Weighted cluster bounds for the depleted Kondo model on the diamond chain with flux π at n = 1

Spin-½ electrons move on an infinite one-dimensional lattice with sites A, B and C in each cell. Each site i of kind A also has a localized spin ½, labelled i′. Each cell's bonds, with the far end's cell offset in brackets, are A–B, A–C, B–A(1), with t = 1; C–A(1), with t = −1. Coordination numbers are 4 for A, and 2 for B and C.

  H = −Σ_bonds t T_ij + Σ_sites J_K S_i·S_i′,

with T_ij = Σ_σ (c†_iσ c_jσ + h.c.) and S_i the spin at i. Here J_K = 6 on A; J_K = 0 on B and C. There is n = 1 electron per site, and e is the ground-state energy per site. How well do clusters of 2 to 6 sites, and stars, bound e from below?

Bounds are rounded outwards (lower ones down, upper ones up), and levels are rounded down unless marked “about”. Unless stated otherwise, gaps and percentages come from the printed numbers.

Single bonds. Sharing each site's terms equally among its bonds writes H as a sum of two-site operators h.
  4 per cell (1 = A, 2 = B): h = −T_12 + 1.5 S_1·S_1′. With N = 0 to 4 electrons the lowest levels are 0, −0.5625 − 0.0625√337 ≥ −1.7099, −2.1557, −0.5625 − 0.0625√337 ≥ −1.7099 and 0.
The minima add, so e ≥ 4 × (−2.1557)/3 ≥ −2.8743.

Stars. Give each site its own terms and half of each of its bonds. Its neighbours then enter through a single orbital 2, with hopping ½√(Σt²).
  A: Σt² = 4 × 1², so h = −T_12 + 6 S_1·S_1′, with lowest levels 0, −2.25 − 0.25√97 ≥ −4.7123, −4.7351, −2.25 − 0.25√97 ≥ −4.7123 and 0 for N = 0 to 4.
  B and C: Σt² = 2 × 1², so h = −√0.5 T_12, with lowest levels 0, −0.5√2 ≥ −0.7072, −√2 ≥ −1.4143, −0.5√2 ≥ −0.7072 and 0 for N = 0 to 4.
So e ≥ [−4.7351 + 2 × (−1.4143)]/3 ≥ −2.5213.

Upper bounds come from trial states. Uncorrelated sites, filled at random so as to minimize just the on-site terms, have energy −1.5. A Fermi sea among frozen local spins (a net spin of 0.17 per site) gives e ≤ −1.424000. A matrix-product state of bond dimension 16 gives e ≤ −1.847389, with Sᶻ = 1 per cell. A gap is the distance from a lower bound to −1.847389, relative to the energy −1.5 + 1.847389 = 0.347389 gained over the uncorrelated sites.

Anderson's clusters. Averaging a ground state over the lattice's symmetries keeps its energy and gives equivalent terms equal means. The equivalent sites are B ~ C. Symmetries may change signs of c, so within a type a hopping on a bond of opposite t counts with a minus sign. So if a cluster operator h has the same total coefficient, for each type of term, as one cell of H, then 3e = ⟨h⟩, which is at least the lowest level λ of h over all sectors of particle number and Sᶻ. Particle–hole symmetry makes a chemical potential unnecessary. A cluster's means refer to the lowest state of h, or to a mixture if there are several. The table gives the lower bound on e when each total is shared equally, and when the shares are optimized. Sites are named by position, so B1 is site B of cell 1.
row | sites | shape | bonds | largest sector | equal weights | optimized | gap | seconds
(a) | A0 B0 C0 | path | 2 | 18 | −2.218364 | −2.218364 | 107% | <0.1
(b) | A0 B0 A1 | path | 2 | 28 | −2.585456 | −2.585456 | 212% | <0.1
(c) | A0 B0 C0 A1 | 4-ring | 4 | 104 | −2.218364 | −2.218364 | 107% | <0.1
(d) | A0 B0 C0 A1 B1 | 4-ring, one dangling site | 5 | 325 | −2.071068 | −1.972674 | 36% | 0.5
(e) | A0 B0 C0 A1 B1 C1 | 4-ring, two dangling sites | 6 | 1250 | −1.971755 | −1.847390 | 0.00029% | 2

Number the sites as listed, from 1. Row (d) has bonds 12 13 24 34 45. Its optimized weights round to
  h = −1.34 T_24 + 1.33 T_34 − 1.33 T_45 + 6 S_4·S_4′.
With 0, 1, 2, … electrons the lowest levels are about 0.00, −5.47, −5.918, −5.918, −5.918, −5.918, −5.918, −5.918, −5.918, −5.47, 0.00. The proved minimum gives e ≥ −5.918040/3 = −1.972680. A separate certificate, not shown, has less rounded coefficients, and its own minimum over all particle numbers gives −1.972674.

Row (e) has bonds 12 13 24 34 45 46. In its certificate, h is the sum over rows of the coefficient times the average of the operators.
operators | equal share | mean at equal shares (uncertified) | optimized coefficient, rounded
T_ij, total −4:
  T_12 | 1/6 | 0.75 | 0
  T_13 | 1/6 | 0.75 | 0
  T_24 | 1/6 | 0.73 | −1
  −T_34 | 1/6 | 0.73 | −1
  T_45, T_46 | 1/3 | 0.73 | −2
S_i·S_i′ on A, total 6:
  S_1·S_1′ | 1/2 | −0.57 | 0
  S_4·S_4′ | 1/2 | −0.42 | 6
The levels are about 0.00, −5.26, −5.542, −5.542, −5.542, −5.542, −5.542, −5.542, −5.542, −5.542, −5.542, −5.26, 0.00. The proved minimum gives e ≥ −5.542170/3 = −1.847390. Equal weights let ⟨S_4·S_4′⟩ exceed ⟨S_1·S_1′⟩ by 0.15, and the optimum brings both to about −0.55. Site 1 ends up unused.

Reweighting (e) gains 0.124365, or 99.999% of its gap at equal weights. By the unrounded bounds of separate runs, reweighting only S_i·S_i′ gives 11% of that gain and only T_ij gives under 1%.

Result: −1.847390 ≤ e ≤ −1.847389, so the bounds meet to within a few units of the last digit. The lower bound comes from row (e), as worked above.